Relaxation of a shock in a biased exclusion process with up to 2 particles a site

A particle hops from a site with a to a neighbour with b at rate u(a)v(b) times 4/5 to the right and 1/5 to the left, where u(1…2) = 1, 1 and v(0…1) = 4, 1. Detailed balance makes minus the generator similar to a symmetric H = Σhᵢ on the infinite chain. Bound Δ, the infimum of its positive spectrum over finite changes to the empty chain, the full chain and the kink that is empty on the left and full on the right.

All bounds are rounded outwards (lower ones down, upper ones up). The percentage width comes from the printed bounds, as does the percentage after “more than”, which is rounded up.

By occupations, minus the generator has these nonzero blocks on one bond:
01 10: [[4,−4], [−16,16]]/5, eigenvalues 0, 4
02 11 20: [[4,−4,0], [−4,5,−1], [0,−16,16]]/5, characteristic polynomial x(25x² − 125x + 132), eigenvalues 0, (25 − √97)/10, (25 + √97)/10
12 21: [[1,−1], [−4,4]]/5, eigenvalues 0, 1
The largest eigenvalue of any block is at most 4. The slowest blocks on two bonds are
012 021 102 111 120 201 210: [[5,−1,−4,0,0,0,0], [−4,8,0,−4,0,0,0], [−16,0,20,−4,0,0,0], [0,−4,−4,10,−1,−1,0], [0,0,0,−16,17,0,−1], [0,0,0,−16,0,20,−4], [0,0,0,0,−4,−16,20]]/5, eigenvalues 0, 0.967, 1.94, 2.78, 3.62, …
022 112 121 202 211 220: [[4,−4,0,0,0,0], [−4,6,−1,−1,0,0], [0,−4,5,0,−1,0], [0,−16,0,20,−4,0], [0,0,−4,−4,9,−1], [0,0,0,0,−16,16]]/5, characteristic polynomial x(25x² − 150x + 168)(25x³ − 150x² + 253x − 116), eigenvalues 0, 0.751, (15 − √57)/5, 1.78, 3.47, …
122 212 221: [[1,−1,0], [−4,5,−1], [0,−4,4]]/5, eigenvalues 0, 3/5, 7/5

Upper bounds. A lone particle or hole has the band w(1 − (4/5)cos k), with w = 4 or 1, so Δ ≤ 1/5. A kink's sector has exactly one zero mode, so by min–max the second level of any truncation is at least Δ. The configurations …00122…, …001022…, …002122…, …0010022…, …0011122…, …0022122… give [[5,−4,−1,0,0,0], [−16,24,0,−4,−4,0], [−4,0,9,0,−4,−1], [0,−16,0,24,0,0], [0,−4,−4,0,15,0], [0,0,−4,0,0,9]]/5, whose lowest level is about 0.153 and whose second is at most 1.33. A droplet, a few particles in the empty chain or holes in the full one, has no zero mode, so its first level counts. It is taken up to translation, at k = 0. Keeping more and more configurations:
sector of | configurations kept | Δ ≤ | seconds, including any abandoned larger truncations
…0022… | 5, 19, 147 | 1.56, 0.771, 0.356 | 0.8
…00122… | 6, 22, 164 | 1.33, 0.729, 0.347 | 0.8
…00200… | 3, 5, 9, 15, 31 | 2.01, 1.58, 1.46, 1.45, 1.45 | 0.05
…002100… | 8, 19, 53, 134, 526 | 2.38, 1.99, 1.89, 1.89, 1.89 | 1
…22022… | 3, 5, 9, 15, 31 | 0.720, 0.523, 0.444, 0.419, 0.406 | 0.05
…220122… | 8, 19, 53, 134, 526 | 1.13, 0.837, 0.700, 0.648, 0.616 | 1

Lower bounds. Let εₘ be the least nonzero level of m consecutive terms with open ends. Terms more than 1 apart commute, so their products are ≥ 0, and ‖h‖ ≤ 4. Squaring the block and adding its translates, as Knabe did, then gives Δ ≥ (mεₘ − 4)/(m − 1), which no length below makes positive. More flexibly, a semidefinite program makes Σᵢⱼhᵢhⱼ/(m − |i − j|) − γΣhᵢ/m + Y⊗1 − 1⊗Y ≥ 0 on the block, where Y acts on the excited states of m − 1 terms, within each class of strings that they connect. Over all translates Y cancels and only distant products are missing, so H² ≥ γH and Δ ≥ γ.
m | largest matrix | εₘ ≥ | particles in it | unknowns in Y | γ | seconds
2 | 7 | 3/5 | 5 | 5 | 0.199999 | 0.03
3 | 19 | 0.4343 | 7 | – | not run | <0.01
4 | 51 | 0.3527 | 9 | – | not run | 0.01
5 | 141 | 0.3071 | 11 | – | not run | 0.04
6 | 393 | 0.2792 | 13 | – | not run | 0.4

What mattered at m = 2. Each version of that inequality is limited by a worst block state (uncertified), whose products at distance 0, 1, … add up to about the best γ, in units of its energy. With Y = 0 it has 39, 61% of its energy on successive terms, whereas Y forces equal shares.
version | % of its energy in the leading parts of h, by particles n on the bond | products by distance | γ
Y = 0 | n = 2: 51, n = 3: 49 | 1.370, −1.172 | 0.1975
full | n = 3: 100 | 1.000, −0.800 | 0.199999

So 0.199999 ≤ Δ ≤ 1/5, a width of under 0.001% of the upper bound. No kink or droplet has a positive level more than 0.00050% below the lower of the lone particle's and hole's bands.